What does it cost to align the spins of Rn⁶⁺?

The radon ion Rn⁶⁺ has 80 electrons and a fixed nucleus, with H = Σᵢ(−½∇ᵢ² − 86/rᵢ) + W (continuum, nonrelativistic, atomic units), where W sums 1/rᵢⱼ over 3160 pairs. Bound the lowest energy E(S) at total spin S = 0, 6, 12, 18, 24, 30, 35, 39 and 40, and compare it with the ground state's, E₀.

Bounds, including those on the percentage cost of full polarization, are rounded outwards (lower ones down, upper ones up). Gaps and percentages come from the printed numbers.

The Hartree–Fock determinant [Xe] 4f¹⁴ 5d¹⁰ 6s² ¹S gives E₀ ≤ −21859. A multiplet of spin S or more has a component with 40 + S electrons up and 40 − S down, which fill levels separately. Without W, shell n holds n² of each at −3698/n²:

S | up, by shell | down, by shell | Σ 1/(2n²) | E(S) ≥
0 | 1 + 4 + 9 + 16 + 10 | 1 + 4 + 9 + 16 + 10 | 22/5 | −32543
6 | 1 + 4 + 9 + 16 + 16 | 1 + 4 + 9 + 16 + 4 | 22/5 | −32543
12 | 1 + 4 + 9 + 16 + 22 | 1 + 4 + 9 + 14 | 1751/400 | −32376
18 | 1 + 4 + 9 + 16 + 25 + 3 | 1 + 4 + 9 + 8 | 103/24 | −31742
24 | 1 + 4 + 9 + 16 + 25 + 9 | 1 + 4 + 9 + 2 | 67/16 | −30971
30 | 1 + 4 + 9 + 16 + 25 + 15 | 1 + 4 + 5 | 287/72 | −29482
35 | 1 + 4 + 9 + 16 + 25 + 20 | 1 + 4 | 34/9 | −27941
39 | 1 + 4 + 9 + 16 + 25 + 24 | 1 | 10/3 | −24654
40 | 1 + 4 + 9 + 16 + 25 + 25 | 0 | 205/72 | −21059

This already excludes S = 40 for the ground state. Smearing the 80 electrons to Gaussians of width s lowers their repulsion, and their difference from a screening charge (charges q shaped like exp(−r²/a²)) has a positive Coulomb energy. Dropping that square gives Onsager's inequality W ≥ Σᵢu(rᵢ) − D, with u(r) = maxₛ[Σq erf(r/√(a² + s²))/r − 1/(√(2π)s)] and D = ΣΣqq′/√(π(a² + a′²)). That leaves independent electrons, whose lowest levels we add up. In −½∇² − 86/r + u with no condition on the spin, (q, a) = (3.6, 0.024), (15, 0.09), (34.6, 0.28), (26.1, 0.78) gives D ≤ 8340.48 and, per electron, the lower bounds 1s² −3239.01, 2s² −559.84, 2p⁶ −542.19, 3s² −140.66, 3p⁶ −131.73, 3d¹⁰ −114.56, 4s² −36.09, 4p⁶ −31.99, 4d¹⁰ −24.26, 4f¹⁴ −13.61, 5s² −9.51, 5p⁶ −7.98, 5d¹⁰ −5.34, 6s² −3.49, so E₀ ≥ −13892.68 − 8340.48 ≥ −22234.

Refitting the screening for each S, and taking a determinant of that spin, brackets each excitation energy:

S | determinant | E(S) ≤ | E(S) ≥ | E(S) − E₀
0 | [Xe] 4f¹⁴ 5d¹⁰ 6s² | −21859 | −22234 | 0 to 375
6 | [Xe] 4f¹⁴ 5d⁵ 5f³ 6s 6p³ | −21847 | −22219 | 0 to 387
12 | [Kr] 4d¹⁰ 4f¹² 5s 5p³ 5d⁵ 5f⁷ 6s 6p³ 6d² | −21801 | −22166 | 0 to 433
18 | [Kr] 4d⁹ 4f⁷ 5s 5p³ 5d⁵ 5f⁷ 5g 6s 6p³ 6d⁵ 7s 7p | −21696 | −22048 | 0 to 538
24 | [Ar] 3d¹⁰ 4s² 4p⁴ 4d⁵ 4f⁷ 5s 5p³ 5d⁵ 5f⁷ 5g⁸ 6s 6p³ 6d⁵ 7s | −21495 | −21832 | 27 to 739
30 | [Ar] 3d⁶ 4s 4p³ 4d⁵ 4f⁷ 5s 5p³ 5d⁵ 5f⁷ 5g⁹ 6s 6p³ 6d⁵ 6f⁵ 7s | −20876 | −21183 | 676 to 1358
35 | [Ne] 3s 3p³ 3d⁵ 4s 4p³ 4d⁵ 4f⁷ 5s 5p³ 5d⁵ 5f⁷ 5g⁹ 6s 6p³ 6d⁵ 6f⁷ 7s 7p³ | −20079 | −20349 | 1510 to 2155
39 | 1s² 2s 2p³ 3s 3p³ 3d⁵ 4s 4p³ 4d⁵ 4f⁷ 5s 5p³ 5d⁵ 5f⁷ 5g⁹ 6s 6p³ 6d⁵ 6f⁷ 7s 7p³ 7d⁴ | −17639 | −17849 | 4010 to 4595
40 | 1s 2s 2p³ 3s 3p³ 3d⁵ 4s 4p³ 4d⁵ 4f⁷ 5s 5p³ 5d⁵ 5f⁷ 5g⁹ 6s 6p³ 6d⁵ 6f⁷ 7s 7p³ 7d⁵ | −14292 | −14468 | 7391 to 7942

Here are the certificates for four of these rows. For S = 18, (q, a) = (4.1, 0.026), (16, 0.096), (31.4, 0.29), (27.3, 0.99) and D ≤ 7638.11 (the unrounded sum of self-energies near 258, 1064, 1356, 300 and cross terms near 744, 499, 128, 1856, 496, 938). For S = 24, (q, a) = (3.9, 0.025), (15.1, 0.093), (25.7, 0.26), (33.9, 0.88) and D ≤ 7357.61 (the unrounded sum of self-energies near 243, 978, 1013, 521 and cross terms near 690, 433, 169, 1586, 653, 1071). For S = 35, (q, a) = (3.8, 0.025), (12.7, 0.09), (28.3, 0.33), (33.7, 1) and D ≤ 6149.34 (the unrounded sum of self-energies near 230, 715, 968, 453 and cross terms near 583, 367, 144, 1186, 481, 1022). For S = 40, (q, a) = (3.7, 0.039), (14.3, 0.14), (34.3, 0.43), (27.1, 1.3) and D ≤ 5193.43 (the unrounded sum of self-energies near 140, 583, 1092, 225 and cross terms near 411, 332, 87.0, 1224, 334, 766). Lower bounds on the filled levels:

subshell | S = 18 | S = 24 | S = 35 | S = 40
1s | 1↑ 1↓ −3251.40 | 1↑ 1↓ −3258.28 | 1↑ 1↓ −3305.38 | 1↑ −3401.71
2s | 1↑ 1↓ −572.39 | 1↑ 1↓ −579.44 | 1↑ 1↓ −619.94 | 1↑ −668.99
2p | 3↑ 3↓ −554.51 | 3↑ 3↓ −561.73 | 3↑ 3↓ −603.74 | 3↑ −659.93
3s | 1↑ 1↓ −152.93 | 1↑ 1↓ −158.78 | 1↑ −185.55 | 1↑ −206.04
3p | 3↑ 3↓ −144.01 | 3↑ 3↓ −149.98 | 3↑ −177.94 | 3↑ −200.60
3d | 5↑ 5↓ −127.03 | 5↑ 5↓ −133.25 | 5↑ −164.16 | 5↑ −189.90
4s | 1↑ 1↓ −45.65 | 1↑ 1↓ −49.36 | 1↑ −62.21 | 1↑ −71.17
4p | 3↑ 3↓ −41.55 | 3↑ 1↓ −45.30 | 3↑ −58.49 | 3↑ −68.07
4d | 5↑ 4↓ −33.91 | 5↑ −37.75 | 5↑ −51.81 | 5↑ −62.00
4f | 7↑ −23.61 | 7↑ −27.72 | 7↑ −43.34 | 7↑ −53.24
5s | 1↑ −14.52 | 1↑ −15.59 | 1↑ −21.08 | 1↑ −24.83
5p | 3↑ −12.78 | 3↑ −13.79 | 3↑ −19.27 | 3↑ −23.16
5d | 5↑ −9.65 | 5↑ −10.57 | 5↑ −16.00 | 5↑ −19.91
5f | 7↑ −5.77 | 7↑ −6.53 | 7↑ −11.74 | 7↑ −15.30
5g | empty | 9↑ −2.59 | 9↑ −6.60 | 9↑ −9.57
6s | 1↑ −5.03 | 1↑ −5.22 | 1↑ −7.13 | 1↑ −8.81
6p | 3↑ −4.38 | 3↑ −4.56 | 3↑ −6.33 | 3↑ −8.00
6d | 5↑ −3.30 | 5↑ −3.46 | 5↑ −4.95 | 5↑ −6.47
6f | empty | empty | 7↑ −3.28 | 7↑ −4.43
7s | 1↑ −2.46 | empty | 1↑ −3.11 | 1↑ −3.41
7p | 2↑ −2.21 | empty | 3↑ −2.81 | 3↑ −3.08
7d | empty | empty | empty | 5↑ −2.48

So E(18) ≥ −14408.97 − 7638.11 ≥ −22048, E(24) ≥ −14473.50 − 7357.61 ≥ −21832, E(35) ≥ −14199.20 − 6149.34 ≥ −20349 and E(40) ≥ −9274.20 − 5193.43 ≥ −14468. As −21832 > −21859, every ground state of Rn⁶⁺ has S ≤ 23. S = 18 is not excluded: its determinant is 163 above the best one, but its gap is 352. Between neighbouring rows the bounds prove E(24) < E(30), E(30) < E(35), E(35) < E(39) and E(39) < E(40).

Each gap, split by evaluating the steps in the determinant, against its exchange energy X (uncertified):

S | gap | smearing loss | dropped square | the rest | X | gap/X
0 | 375 | 162 | 209 | 4 | 385 | 0.97
6 | 372 | 161 | 208 | 3 | 384 | 0.97
12 | 365 | 157 | 205 | 3 | 383 | 0.95
18 | 352 | 151 | 197 | 4 | 375 | 0.94
24 | 337 | 143 | 190 | 4 | 373 | 0.90
30 | 307 | 129 | 174 | 4 | 360 | 0.85
35 | 270 | 112 | 156 | 2 | 352 | 0.77
39 | 210 | 84 | 123 | 3 | 325 | 0.65
40 | 176 | 64 | 109 | 3 | 304 | 0.58

From S = 0 to 40 the antiparallel pairs, which no Fermi hole keeps apart, go from 1600 to 0, and the smearing loss from 42% to 21% of X. Full polarization costs between 33.8% and 35.8% of the total binding energy.